An exciton screened by a two-dimensional electron gas in a magnetic field

Static Thomas–Fermi screening with length r₀ = 1 gives v = 1/r − ∫₀^∞ e^(−t) dt/√(r² + t²). In excitonic units the relative motion in the continuum plane has H = −½∇² + V, with V = −v + 0.005r² for equal masses and zero pseudomomentum in a field B = 0.2. Enclose E, the lowest level with angular momentum m = 0.

Bounds are rounded outwards (lower ones down, upper ones up), and coefficients so as to raise the parabola. Gaps and percentages come from the printed numbers.

Near 0, v ≈ 1/r − ln(1.123/r), and far out v ≈ 1/r³ − 9/r⁵. Since V ≥ −1/r, the Coulomb level with no nodes, n = 1/2, gives E ≥ −1²/(2·0.5²) = −2. V is concave in r², so it lies below the parabola −0.07098 + 0.01068r² that touches at r = 2.6. Its frequency is ω = √0.02136, so E ≤ −0.07098 + ω ≤ 0.07518.

The positive function ψ = (r + 0.41)^(−0.3034) exp(−1.26r) has
  Hψ/ψ = V − 0.7938 + 1/r − 0.752284/(r + 0.41) − 0.19772578/(r + 0.41)².
Interval arithmetic shows that this exceeds −0.684 everywhere, so by Barta's theorem E does too.
Some values, each from the unrounded v:
r | r·v | V | parabola | Hψ/ψ
0.02 | 0.919 | −46.0 | −0.0710 | 0.435
0.07 | 0.801 | −11.4 | −0.0709 | −0.379
0.2 | 0.621 | −3.10 | −0.0706 | −0.661
0.3 | 0.530 | −1.77 | −0.0700 | −0.680
0.5 | 0.408 | −0.814 | −0.0683 | −0.674
0.7 | 0.327 | −0.464 | −0.0657 | −0.667
1 | 0.245 | −0.240 | −0.0603 | −0.667
2 | 0.119 | −0.0394 | −0.0283 | −0.679
3 | 0.0695 | 0.0218 | 0.0251 | −0.676

Temple's E ≥ ⟨H⟩ − variance/(ρ − ⟨H⟩) needs a floor ρ under all but one level of m = 0. Counting nodes in a staircase below V gives ρ = 0.161. The trial φ = exp(−2r) has Hφ = (−2)exp(−2r) + (V + 1/r)φ, so ⟨H⟩ ≈ 2.000 − 2.567 + 0.002 = −0.565, the first term being kinetic, with variance 0.386. Subtracting 0.386/0.726 gives E ≥ −1.10.

Lehmann's and Ritz's bounds from (1 + (α − 2)r)exp(−αr), with a geometric sequence of α chosen afresh in each row. The moments (uncertified) are Ritz's, and the variance is that of the mixture with the highest Temple bound. Gaps are relative to the last ⟨v⟩.
functions | first α | ratio | ⟨r⟩ | ⟨v⟩ | variance | lower | upper | gap/⟨v⟩ | seconds, given the α
1 | 2 | – | 0.500 | 2.57 | 0.39 | −1.10 | −0.56 | 0.29 | 0.06
2 | 2 | 1.5 | 0.631 | 1.93 | 0.024 | −0.674 | −0.643 | 0.016 | 0.03
3 | 1 | 2 | 0.676 | 1.90 | 0.022 | −0.661 | −0.645 | 0.0085 | 0.04
5 | 2 | 1.3 | 0.670 | 1.89 | 0.0046 | −0.6532 | −0.6487 | 0.0024 | 0.05
8 | 1 | 1.5 | 0.674 | 1.89 | 3.3e-4 | −0.64947 | −0.64905 | 2.2e-4 | 0.06
12 | 1 | 1.5 | 0.674 | 1.89 | 1.3e-4 | −0.649081 | −0.649058 | 1.2e-5 | 0.09
17 | 0.6 | 1.5 | 0.674 | 1.89 | 6.1e-5 | −0.6490647 | −0.6490609 | 2.0e-6 | 0.2

So −0.6490647 ≤ E ≤ −0.6490609. Half of the variance comes from r < 0.12 with one function, and from r < 4.3 with 17. Relative to ⟨v⟩, the earlier lower bounds fall short of the best upper one by 71% (Coulomb) and 1.8% (Barta).

Varying r₀:
r₀ | parabola | lower | upper
0.35 | 0.09636 | −0.1344 | −0.1342
0.7 | 0.08674 | −0.4487 | −0.4485
1 | 0.07518 | −0.6491 | −0.6490
1.4 | 0.056 | −0.8421 | −0.8419
2.8 | −0.027 | −1.2056 | −1.2054